A colour centre with 10 nuclei, in a field

An electron spin 1/2 has H = 80 Sᶻ + Σ A S·I (model values, MHz) with 1 × ¹⁴N (I = 1, A = 60), 6 × ¹³C (I = 1/2, A = 1) and 3 × ¹³C (I = 1/2, A = −8). Bound the lowest energy E at M = Sᶻ + Σ Iᶻ = −4, 0 and 2.

Bounds are rounded outwards (lower ones down, upper ones up), and the pieces' minima and the coefficients in Hψ/ψ are rounded down. Gains and percentages come from the printed bounds.

A star of bonds has no sign problem, so by Perron–Frobenius each group's total spin K is maximal in the lowest state, K = (1, 3, 3/2). Give each a piece A S·K + βSᶻ − μm, with m = Sᶻ + Kᶻ. These sum to H − μM if Σβ = 80 + 2μ, and then E ≥ μM + the sum of their minima. Their lower Breit–Rabi levels are −A/4 − μm − ½√(A²(K+½)² + 2Aβm + β²), or AK/2 ± β/2 − μm in the stretched states m = ±(K+½). With μ = 0, β = (79, 1, 0) gives E ≥ −84.067 − 2.387 − 6.000 = −92.454 at every M.

Barta's bound is E ≥ min Hψ/ψ for any ψ > 0, with the off-diagonal elements made negative. View a group as 2K qubits with n up, and take ψ = Π zⁿ. To the diagonal energy, flip-flops add −Σ|A|z(2K − n)/2 with the electron up, and −Σ|A|n/(2z) with it down.

M = −4. The basis state Sᶻ = −1/2, Kᶻ = (1, −3, −3/2) gives E ≤ −(80 + 60×1 − 1×3 + 8×3/2)/2 = −74.5. With μ = −21 the minima are:
  A = 60, β = 87, at m = 1/2: −15 + 10.5 − ½√(90² + 5220 + 87²) ≥ −76.766
  A = 1, β = −18, at m = −5/2: −0.25 − 52.5 − ½√(3.5² + 90 + 18²) ≥ −63.073
  A = −8, β = −31, at m = −2 (stretched): −6 + 15.5 − 42 ≥ −32.500
So E ≥ −76.766 − 63.073 − 32.500 + 84 = −88.339. With z = (1.9, 0.011, 0.081), Hψ/ψ is at least:
  electron up, Σn = 1: −100.505 + 87n₁ + 0.505n₂ − 3.676n₃, least at (0, 0, 1): −104.181
  electron down, Σn = 2: −14.5 − 45.79n₁ − 45.955n₂ − 45.383n₃, least at (0, 2, 0): −106.41
So E ≥ −106.41 by Barta. Diagonalizing 9 states certifies [−88.2361, −88.2360], with ⟨Kᶻ⟩ ≈ (0.90, −3.00, −1.49).

M = 0. The basis state Sᶻ = −1/2, Kᶻ = (1, 1, −3/2) gives E ≤ −(80 + 60×1 + 1×1 + 8×3/2)/2 = −76.5. With μ = −0.4 the minima are:
  A = 60, β = 76, at m = 1/2: −15 + 0.2 − ½√(90² + 4560 + 76²) ≥ −82.690
  A = 1, β = 4.2, at m = −1/2: −0.25 − 0.2 − ½√(3.5² − 4.2 + 4.2²) ≥ −2.985
  A = −8, β = −1, at m = −2 (stretched): −6 + 0.5 − 0.8 ≥ −6.300
So E ≥ −82.690 − 2.985 − 6.300 = −91.975. With z = (1.8, 1.8, 1), Hψ/ψ is at least:
  electron up, Σn = 5: −110.9 + 84n₁ + 1.4n₂, least at (0, 2, 3): −108.1
  electron down, Σn = 6: −14.5 − 46.667n₁ − 0.778n₂, least at (2, 4, 0): −110.946
So E ≥ −110.946 by Barta. Diagonalizing 24 states certifies [−89.8875, −89.8874], with ⟨Kᶻ⟩ ≈ (0.90, 1.00, −1.49).

M = 2. The basis state Sᶻ = −1/2, Kᶻ = (1, 3, −3/2) gives E ≤ −(80 + 60×1 + 1×3 + 8×3/2)/2 = −77.5. With μ = 0 the minima are:
  A = 60, β = 79, at m = 1/2: −15 − ½√(90² + 4740 + 79²) ≥ −84.067
  A = 1, β = 1, at m = 5/2: −0.25 − ½√(3.5² + 5 + 1²) ≥ −2.387
  A = −8, β = 0, at m = −2 (stretched): −6 + 0 ≥ −6.000
So E ≥ −84.067 − 2.387 − 6.000 = −92.454. With z = (1.86, 3.23, 1), Hψ/ψ is at least:
  electron up, Σn = 7: −118.79 + 85.8n₁ + 2.115n₂, least at (0, 4, 3): −110.33
  electron down, Σn = 8: −14.5 − 46.13n₁ − 0.655n₂, least at (2, 6, 0): −110.69
So E ≥ −110.69 by Barta. Diagonalizing 20 states certifies [−90.6900, −90.6899], with ⟨Kᶻ⟩ ≈ (0.91, 3.00, −1.49).

Each bound's distance from the upper end of E's enclosure, relative to that end's gain below the basis state. The last two bounds optimize a log ψ that is quadratic in the n's:
M | gain | pieces | Barta | quadratic, lower | quadratic, upper
−4 | 13.736 | 0.75% | 132% | −88.2361 (<0.01%) | −88.2360 (<0.01%)
0 | 13.3874 | 16% | 157% | −90.29 (3.0%) | −89.8869 (<0.01%)
2 | 13.1899 | 13% | 152% | −90.743 (0.40%) | −90.6896 (<0.01%)